Replacing the long-range repulsion in an 11-dot piece of the triangular lattice by a short-range lower bound

The dots, with one orbital each, lie on a triangular grid:

       1
 2   3   4
   5   6       7   8
         9  10  11

The 16 nearest-neighbour bonds are 2–3–4, 5–6, 7–8, 9–10–11, 1–3, 1–4, 2–5, 3–5, 3–6, 4–6, 6–9, 7–10, 7–11 and 8–11. The Hamiltonian is H = −t Σ hᵢⱼ + U Σ nᵢ↑nᵢ↓ + Σ Vᵢⱼnᵢnⱼ, where hᵢⱼ = Σσ (c†ᵢσ cⱼσ + h.c.) hops along a bond. Here t = 1 and U = 20, so energies are in units of t. The last sum has each pair of dots once. At r spacings apart, Vᵢⱼ is 6/r rounded to 0.01.

E₀ is the lowest energy of this finite extended Hubbard model with four electrons. How much of the repulsion can a short-range model keep, while staying below it as an operator?

Bounds are rounded outwards (lower ones down, upper ones up), and the uniform repulsion W is rounded down. Errors come from the printed numbers.

Up to one-body terms the repulsion is ½Σᵢⱼ Vᵢⱼnᵢnⱼ, with Vᵢᵢ = U. Some of its rows are:
dot 1: 20.00, 3.46, 6.00, 6.00, 3.00, 3.46, 2.27, 1.73, 2.27, 2.00, 1.66
dot 2: 3.46, 20.00, 6.00, 3.00, 6.00, 3.46, 1.66, 1.31, 2.27, 1.73, 1.38
dot 3: 6.00, 6.00, 20.00, 6.00, 6.00, 6.00, 2.27, 1.66, 3.00, 2.27, 1.73
dot 4: 6.00, 3.00, 6.00, 20.00, 3.46, 6.00, 3.46, 2.27, 3.46, 3.00, 2.27
dot 5: 3.00, 6.00, 6.00, 3.46, 20.00, 6.00, 2.00, 1.50, 3.46, 2.27, 1.66
dot 6: 3.46, 3.46, 6.00, 6.00, 6.00, 20.00, 3.00, 2.00, 6.00, 3.46, 2.27

Put xᵢ = nᵢ − ρᵢ, with ρ = (0.55, 0.53, 0.24, 0.23, 0.34, 0.13, 0.21, 0.66, 0.33, 0.46, 0.32) rounded from the density of H's numerical ground state and adjusted so that Σxᵢ = 0; all eigenvalues below are on such neutral vectors. If V − W is positive semidefinite on them, dropping ½x·(V − W)x can only lower the energy. This is Onsager's argument, and it leaves the repulsion W and a one-body potential. The simpler model's ground state, tried in the full H, also gives an upper bound. A uniform on-site W can be as large as V's least eigenvalue, 11.731, whose charge pattern is (0.20, 0.19, −0.29, −0.23, −0.21, 0.59, −0.14, 0.14, −0.43, 0.38, −0.19). With W = 11.73, the dropped term's mean in H's numerical ground state is spread over V's eigenvectors as follows.

eigenvalue v | ⟨x²⟩ along it | ½(v − 11.73)⟨x²⟩
11.731 | 0.2862 | 0.0001
12.362 | 0.3705 | 0.117
12.747 | 0.2305 | 0.117
13.440 | 0.3749 | 0.321
14.002 | 0.2432 | 0.276
14.422 | 0.3178 | 0.428
16.132 | 0.2301 | 0.506
19.422 | 0.1096 | 0.422
20.383 | 0.1296 | 0.561
30.210 | 0.0264 | 0.244

A small semidefinite program then chooses, for each of three ranges, a W that is positive semidefinite on neutral vectors and makes that mean nearly least, and V − W ⪰ 0 is checked exactly after rounding. The longest-ranged W is not shown. The table has each entry where some W isn't 0.

dot or pair | V | W on-site | W up to one bond
1 | 20.00 | 13.70 | 16.37
2 | 20.00 | 13.47 | 16.49
3 | 20.00 | 11.92 | 16.22
4 | 20.00 | 13.05 | 15.71
5 | 20.00 | 13.54 | 16.01
6 | 20.00 | 8.55 | 14.88
7 | 20.00 | 13.24 | 14.99
8 | 20.00 | 12.57 | 17.11
9 | 20.00 | 13.52 | 15.40
10 | 20.00 | 9.93 | 14.68
11 | 20.00 | 13.33 | 16.08
1–3 | 6.00 | 0 | 2.45
1–4 | 6.00 | 0 | 2.63
2–3 | 6.00 | 0 | 2.48
2–5 | 6.00 | 0 | 2.90
3–4 | 6.00 | 0 | 2.39
3–5 | 6.00 | 0 | 2.42
3–6 | 6.00 | 0 | 1.98
4–6 | 6.00 | 0 | 1.86
5–6 | 6.00 | 0 | 1.85
6–9 | 6.00 | 0 | 1.65
7–8 | 6.00 | 0 | 2.41
7–10 | 6.00 | 0 | 1.29
7–11 | 6.00 | 0 | 1.98
8–11 | 6.00 | 0 | 2.81
9–10 | 6.00 | 0 | 1.82
10–11 | 6.00 | 0 | 1.69

Each interacting model's energy is certified by Cholesky factorization in every spin sector, in about 0.8 s. The best determinant found, which breaks spin symmetry with |n↑ − n↓| up to 0.68, gives 8.795, which is 0.588 above the last row's upper bound. Errors are measured from that bound, as shares of this correlation energy.

W | largest eigenvalue of V − W | dropped term's mean in H's state | Σ⟨nᵢ↑nᵢ↓⟩ in the simpler model | E₀ ≥ | E₀ ≤ | lower bound's error
none (Hartree) | 30.21 | 16.591 | 0.61 | −15.859 | 19.674 | 4093%
uniform on-site | 18.48 | 2.992 | 0.04 | 4.686 | 8.903 | 599%
on-site | 17.81 | 1.990 | 0.04 | 5.556 | 9.186 | 451%
up to one bond | 8.32 | 0.587 | 0.02 | 7.581 | 8.251 | 106%
up to two bonds | 1.43 | 0.232 | 0.02 | 7.965 | 8.216 | 41%
all of V | 0.00 | 0.000 | 0.02 | 8.206 | 8.207 | –

A lower bound loses the dropped mean plus whatever the simpler model gains by relaxing: in the row “on-site”, 1.990 + 0.661 = 2.651. Cutting V off in the fluctuations x, while keeping the one-body potential, isn't safe. Taking U alone or U and the bonds' Vᵢⱼ as W leaves least eigenvalues of −8.27 and −8.59 in V − W, and gives energies of about 13.902 and 8.250, both above E₀.